Bound states of a waveguide link with two leads

· · A · · · · · ·
· · B C · D · · ·
· · · E · F · G →
· H I J K L M N ·
· · O P Q · · ↓ ·
R S T · U · · · ·

The lettered columns are 3, 5, 3, 3, 4, 3, 3 and 5 wide, and the rows, from the top, 4, 5, 4, 3, 5 and 4 high. Each arrow continues its row or column to infinity. With hard walls, bound the eigenvalues λₙ of −∇² below the continuum.

Bounds are rounded outwards (lower ones down, upper ones up). Gaps and binding energies come from the printed numbers.

The leads are 4 and 5 wide, so the continuum's edge is π²/25 = 0.3947842. Hersch's method gives each shared border its own number p, and adds p∫ψ² over that border to the energy on one side and −p∫ψ² on the other, which changes nothing in total. Each piece then separates into intervals with these Robin coefficients at their ends (∞ at walls), and λ₁ is at least the lowest piece's level. The table gives each interval's two coefficients and its ground state, with rounded constants and coordinates measured within the piece, and adds up the exact levels, each rounded down.

piece | x ends: ground state | y ends: ground state | level ≥
A | (∞, ∞): sin(πx/3) | (−0.94, ∞): sinh(0.939(4−y)) | 1.096 − 0.882 = 0.214
B | (∞, −0.39): sinh(0.242x) | (∞, 0.94): sin(0.526y) | −0.059 + 0.276 = 0.217
C | (0.39, ∞): sin(0.694(3−x)) | (−0.52, ∞): sinh(0.514(5−y)) | 0.481 − 0.265 = 0.216
D | (∞, ∞): sin(πx/3) | (−0.94, ∞): sinh(0.940(5−y)) | 1.096 − 0.884 = 0.212
E | (∞, ∞): sin(πx/3) | (−0.94, 0.52): cosh(0.940(4−y) + 0.62) | 1.096 − 0.885 = 0.211
F | (∞, ∞): sin(πx/3) | (−0.94, 0.94): exp(−0.94y) | 1.096 − 0.884 = 0.212
G | (∞, 0.64): sin(0.496x) | (−0.29, ∞): sinh(0.176(4−y)) | 0.246 − 0.031 = 0.215
H | (∞, −0.94): sinh(0.940x) | (∞, ∞): sin(πy/3) | −0.884 + 1.096 = 0.212
I | (0.94, −0.3): sinh(0.206x + 0.22) | (−0.03, ∞): sin(0.504(3−y)) | −0.043 + 0.253 = 0.210
J | (0.3, 0.2): cos(0.382x − 0.67) | (−0.15, 0.94): sin(0.259(3−y) + 0.27) | 0.146 + 0.067 = 0.213
K | (−0.2, 0.67): sinh(0.101(4−x) + 0.15) | (−0.07, ∞): sin(0.475(3−y)) | −0.011 + 0.225 = 0.214
L | (−0.67, 0.93): sinh(0.666(3−x) + 0.90) | (∞, 0.94): sin(0.810y) | −0.444 + 0.656 = 0.212
M | (−0.93, 0.18): cosh(0.935(3−x) + 0.20) | (∞, ∞): sin(πy/3) | −0.874 + 1.096 = 0.222
N | (−0.18, ∞): sin(0.108(5−x)) | (0.43, 0.29): cos(0.447y − 0.77) | 0.011 + 0.199 = 0.210
O | (∞, −0.17): sin(0.385x) | (0.6, 0.03): sin(0.257y + 0.40) | 0.148 + 0.065 = 0.213
P | (0.17, 0.04): cos(0.251x − 0.60) | (∞, 0.15): sin(0.388y) | 0.063 + 0.150 = 0.213
Q | (−0.04, ∞): sin(0.365(4−x)) | (0.64, 0.07): sin(0.280y + 0.41) | 0.133 + 0.078 = 0.211
R | (∞, −0.66): sinh(0.631x) | (∞, ∞): sin(πy/4) | −0.398 + 0.616 = 0.218
S | (0.66, −0.63): sinh(0.630x + 1.9) | (∞, ∞): sin(πy/4) | −0.397 + 0.616 = 0.219
T | (0.63, ∞): sin(0.755(3−x)) | (∞, −0.6): sinh(0.589y) | 0.570 − 0.348 = 0.222
U | (∞, ∞): sin(πx/4) | (∞, −0.64): sinh(0.632y) | 0.616 − 0.400 = 0.216

The lead at N, with p = −0.43, has π²/25 − 0.43² ≥ 0.209 and the lead at G, with p = −0.64, has π²/16 − 0.64² ≥ 0.207. So λ₁ ≥ 0.207.

Cutting off a lead 1.5 widths down with a Robin wall of coefficient κ leaves a tail that costs at least its threshold minus κ². So λₙ is at least the smaller of that and the cut region's n-th level, which finite elements bound by Lehmann–Goerisch. The same functions, with tails that decay at the rate κ, give upper bounds. Binding is the edge minus the upper bound.

n | widest lead's κ | lower | upper | binding/edge | gap/binding
1 | 0.4091 | 0.227329 | 0.227332 | 42.4% | 0.0018%
2 | 0.1102 | 0.382613 | 0.382624 | 3.08% | 0.090%

Neumann cuts at the arrows' tails (Robin ones in narrower leads) leave level 3 at or above 0.4931, so exactly two levels lie below the edge. The maps give the trial probabilities in percent (uncertified), with the sign of ψ, or ± where both signs matter.

n = 1, with under 1% in the leads:
 ·  · <1  ·  ·  ·  ·  ·
 ·  · <1 <1  · <1  ·  ·
 ·  ·  · <1  · <1  · <1
 · <1  5 16  9 <1 <1 <1
 ·  · 11 36 23  ·  ·  ·
<1 <1 <1  · <1  ·  ·  ·

n = 2, with 46% in the leads:
  ·   ·  <1   ·   ·   ·   ·   ·
  ·   ·  <1  <1   ·  <1   ·   ·
  ·   ·   ·  <1   ·  <1   · +18
  ·  <1  <1  <1  <1  <1  +1 +35
  ·   ·  <1  <1  <1   ·   ·   ·
 <1  <1  <1   ·  <1   ·   ·   ·